Casimir bounds for Cr₁₀Ni as a wheel of 10 with spokes to alternate sites

Sites 1…10 are Cr³⁺ (s = 3/2); site 11 is Ni²⁺ (s = 1). H = Σ J Sᵢ·Sⱼ over 15 bonds (model values, cm⁻¹):
J = 12 on 1–2, 1–10, 1–11, 2–3, 3–4, 3–11, 4–5, 5–6, 5–11, 6–7, 7–8, 7–11, 8–9, 9–10, 9–11
Bound E₀, the lowest of its 3,145,728 energies, by splitting H into solvable pieces.

Bounds, including those in the coupled state's steps, are rounded outwards (lower ones down, upper ones up). Gaps, the slack and its shares come from the printed numbers.

If H is a sum of pieces, E₀ is at least the sum of their lowest eigenvalues. S(A) sums the spins on the sites A, so S(A)² = Σ s(s+1) + 2Σ Sᵢ·Sⱼ. Two such spins of sizes a and b, coupled to c (written a ⊗ b → c), have S(A)·S(B) = [c(c+1) − a(a+1) − b(b+1)]/2. Images are under the 10 symmetries generated by (2 10)(3 9)(4 8)(5 7) and (1 3)(4 10)(5 9)(6 8).

Minimizing each bond, E₀ ≥ −10×12×(3/2)×(3/2 + 1) − 5×12×1×(3/2 + 1) = −600. That would need S₁₁·S(1,3,5,7,9) = −5×2.5 = −12.5, below its minimum −8.5.

A star is a site with some of its neighbours. A linear program shares the couplings among stars:
  12 S₁·S(2,10,11) ≥ −12×(3/2)×(4 + 1) = −90; likewise S₃·S(2,4,11), S₅·S(4,6,11), S₇·S(6,8,11) and S₉·S(8,10,11)
So E₀ ≥ −5×90 = −450. Bicliques such as S(1,3)·S(2,11) gain nothing.

Any state's mean energy bounds E₀ from above. A collinear state with 2, 4, 6, 8, 10, 11 down satisfies every bond and gives −10×27 − 5×18 = −360. In a coupled state Sᵢ acts as gᵢS(A) (projection theorem), with g = 1 at first. Joining A to B adds the energy K times the product S(A)·S(B), where K = Σ J gᵢgⱼ over the bonds between them:
  Align S(2,10,11) to 4: g = 1/4 for s = 1 and 3/8 for s = 3/2.
  Align S(7,9) to 3: g = 1/2.
  S₁ with S(2,10,11), 3/2 ⊗ 4 → 5/2: product (8.75 − 3.75 − 20)/2 = −7.5, K = 2×12×(3/8) + 12×(1/4) = 12, energy −90; g scales by (3.75 − 7.5)/8.75 = −3/7 and 10/7.
  S(1,2,10,11) with S₄, 5/2 ⊗ 3/2 → 4: product (20 − 8.75 − 3.75)/2 = 3.75, K = 0, energy 0; g scales by (8.75 + 3.75)/20 = 5/8 and 3/8.
  S(1,2,4,10,11) with S₃, 4 ⊗ 3/2 → 5/2: product (8.75 − 20 − 3.75)/2 = −7.5, K = 12×(75/224) + 12×(3/8) + 12×(25/112) = 627/56, energy −9405/112; g scales by (20 − 7.5)/8.75 = 10/7 and −3/7.
  S(1,2,3,4,10,11) with S₆, 5/2 ⊗ 3/2 → 4: product (20 − 8.75 − 3.75)/2 = 3.75, K = 0, energy 0; g scales by (8.75 + 3.75)/20 = 5/8 and 3/8.
  S(1,2,3,4,6,10,11) with S₅, 4 ⊗ 3/2 → 5/2: product (8.75 − 20 − 3.75)/2 = −7.5, K = 12×(75/224) + 12×(3/8) + 12×(625/3136) = 8553/784, energy < −81.8207; g scales by (20 − 7.5)/8.75 = 10/7 and −3/7.
  S(1…6,10,11) with S₈, 5/2 ⊗ 3/2 → 4: product (20 − 8.75 − 3.75)/2 = 3.75, K = 0, energy 0; g scales by (8.75 + 3.75)/20 = 5/8 and 3/8.
  S(1…6,8,10,11) with S(7,9), 4 ⊗ 3 → 1: product (2 − 20 − 12)/2 = −15, K = 12×(75/224)×(1/2) + 2×12×(3/8)×(1/2) + 12×(46875/175616)×(1/2) + 2×12×(15625/87808)×(1/2) > 10.245774, energy < −153.6866.
So E₀ ≤ −90 − 9405/112 − 81.8207 − 153.6866 < −409.48, with S = 1.

method | certified E₀ | relative gap to −431.68
15 bonds | ≥ −600.00 | 39%
+ 51 stars | ≥ −450.00 | 4.2%
+ 5 bicliques | ≥ −450.00 | 4.2%
+ mixtures of S(A)², S(B)², S(A)·S(B) on pairs, ≤ 6 connected sites, stars or bicliques (<0.1 s) | ≥ −450.00 | 4.2%
SDP, ⟨O†O⟩ ≥ 0 for O linear in the spins (9 moments, <0.1 s) | ≥ −614.32 | 42%
SDP, O quadratic (189 moments, 0.1 s) | ≥ −433.68 | 0.46%
collinear | ≤ −360.00 | 17%
coupled | ≤ −409.48 | 5.1%
matrix-product state (80 multiplets kept, S = 1, 1 s) | ≤ −431.68 | 0

Uncertified ⟨Sᵢ·Sⱼ⟩, averaged over images, in the matrix-product state (coupled state in brackets): −2.79 (−2.64) on 1–2, −1.61 (−1.54) on 1–11. The last split's slack, −431.68 + 450 = 18.32, divides among its pieces by how far their means in that state (from unrounded correlations) exceed their minima:
piece | mean | minimum | share with images
12 S₁·S(2,10,11) | −86.34 | −90 | 100%